Stretching zero-point energy of difluorostibine

Consider the 3 bonds of difluorostibine (SMILES [F][SbH][F]), leaving out all other motion: 1 and 2 are Sb–F (1.919 Å, a = 1.75 Å⁻¹); 3 is Sb–H (1.731 Å, a = 1.4 Å⁻¹). With Δrᵢ a bond's extension and aᵢ its Morse parameter, let xᵢ = aᵢΔrᵢ ∈ ℝ, pᵢ = −i∂/∂xᵢ and yᵢ = 1 − exp(−xᵢ). Wilson's kinetic matrix and B3LYP/def2-TZVPP force constants, rounded and without couplings under 0.4%, give symmetric matrices g and f. In cm⁻¹, H = p·gp + y·fy, with

p·gp = 3.14(p₁² + p₂²) + 33.1p₃² − 0.088p₁p₂,
y·fy = 29900(y₁² + y₂²) + 27000y₃² + 2000y₁y₂ + 1100(y₁y₃ + y₂y₃).

Bound its lowest eigenvalue E. All claims are about this model, not about experiment.

Bounds, including any figure marked "at least", are rounded outwards (lower ones down, upper ones up); within lower bounds, ε and d·η/2 are rounded up, and the bonds' energies down, while the full N is shrunk slightly. The percentages below come from the printed numbers.

Uncoupled, each bond would be a Morse oscillator with energy √(gᵢᵢfᵢᵢ) − gᵢᵢ/4, in all 2·305.62322 + 937.08208 = 1548.32852. Since |2gᵢⱼpᵢpⱼ| ≤ ε(gᵢᵢpᵢ² + gⱼⱼpⱼ²) for ε = |gᵢⱼ|/√(gᵢᵢgⱼⱼ), and likewise for f, paying for the cross terms leaves the shares (0.985, 0.985, 1) of the gᵢᵢ and (0.946, 0.946, 0.96) of the fᵢᵢ. So E ≥ 2·295 + 917.98 = 1507.98, and with one quantum in bond 1 the next level is at least 2093.35.

Completing a square with any vector field F(x) gives p·gp ≥ div F − F·g⁻¹F. Take F = N(y − η) for a matrix N with diagonal d, so that div F = Σdᵢ(1 − yᵢ), and put η = f⁻¹d/2. What remains is a quadratic form, and

E ≥ tr N − d·η/2 whenever f − Nᵀg⁻¹N ⪰ 0.

For N = diag(303.3, 303.3, 936.3) that matrix has the pivots 598, 16.7, 5.26, and E ≥ 1542.9 − 9.43. The choice N = √(gf) makes the matrix vanish. Its trace is half the sum of the harmonic frequencies 606.7, 618.3, 1890.8, which before their rounding is at least 1557.91644. It has d = (306.29, 306.29, 945.34) and η = (0.00465, 0.00465, 0.0173), whose unrounded values give d·η/2 ≤ 9.60875. A rounded version that passes the test exactly is N = [306.28, 2.95, 1.36; 2.95, 306.28, 1.36; 14.51, 14.51, 945.32], which gives 1548.271.

From above, take the product of exp(−bᵢ(1 − mᵢ)xᵢ + bᵢyᵢ), with b = (97.58, 97.58, 28.56) and means ⟨y⟩ = m = (0.00465, 0.00465, 0.0173). Its energy is 769.467 (kinetic) + 769.502 (variances) + 9.594 (m·fm). Ritz's method multiplies it by polynomials in y. Each distance below is to the best opposite bound, 1548.308226 or 1548.308228, relative to the anharmonic correction 9.60875.

method | bound | distance | time
N diagonal | ≥ 1533.47 | 154% | 20 ms
N full (9 entries) | ≥ 1548.30769 | 0.0056% | 3 ms
degree 0 (1 function) | ≤ 1548.57 | 2.7% | 20 ms
degree 2 (10 functions) | ≤ 1548.3100 | 0.018% | 10 ms
degree 4 (35 functions) | ≤ 1548.308230 | 4.2×10⁻⁵% | 20 ms
degree 6 (84 functions) | ≤ 1548.308228 | 2.1×10⁻⁵% | 20 ms

Temple's inequality, with the variance 6.898×10⁻⁵ at degree 6 and the next level's bound 2093.35, gives E ≥ 1548.308226. That beats the full N. So 1548.308226 ≤ E ≤ 1548.308228 for difluorostibine, and the uncoupled value is too high by at least 0.020.

Forcing some entries of N to zero, and maximizing its trace again, shows what the 2 kinds of pair with the largest |NᵢⱼNⱼᵢ| are worth; the loss is the fall in the lower bound. Couplings are relative to the geometric mean of the diagonal, and the correlation of the y's is the Ritz state's.

pairs | bonds | in g | in f | correlation | loss
(1,3) (2,3) | Sb–F, Sb–H | 0 | 0.019 | −0.008 | 14
(1,2) | Sb–F, Sb–F | −0.014 | 0.033 | −0.024 | 5.8

For other masses, recalculate the full N, and the Ritz value at degree 6 with b and m adapted to the new g. A deuteron on bond 3 makes g₃₃ = 16.72 and 1278.8937 ≤ E ≤ 1278.8943.

Gaps and ratios use the printed bounds unless stated. Intermediate decimals and uncertified values are each rounded from full precision. The final lower bound is from Temple's inequality. The rounded N that is printed proves less.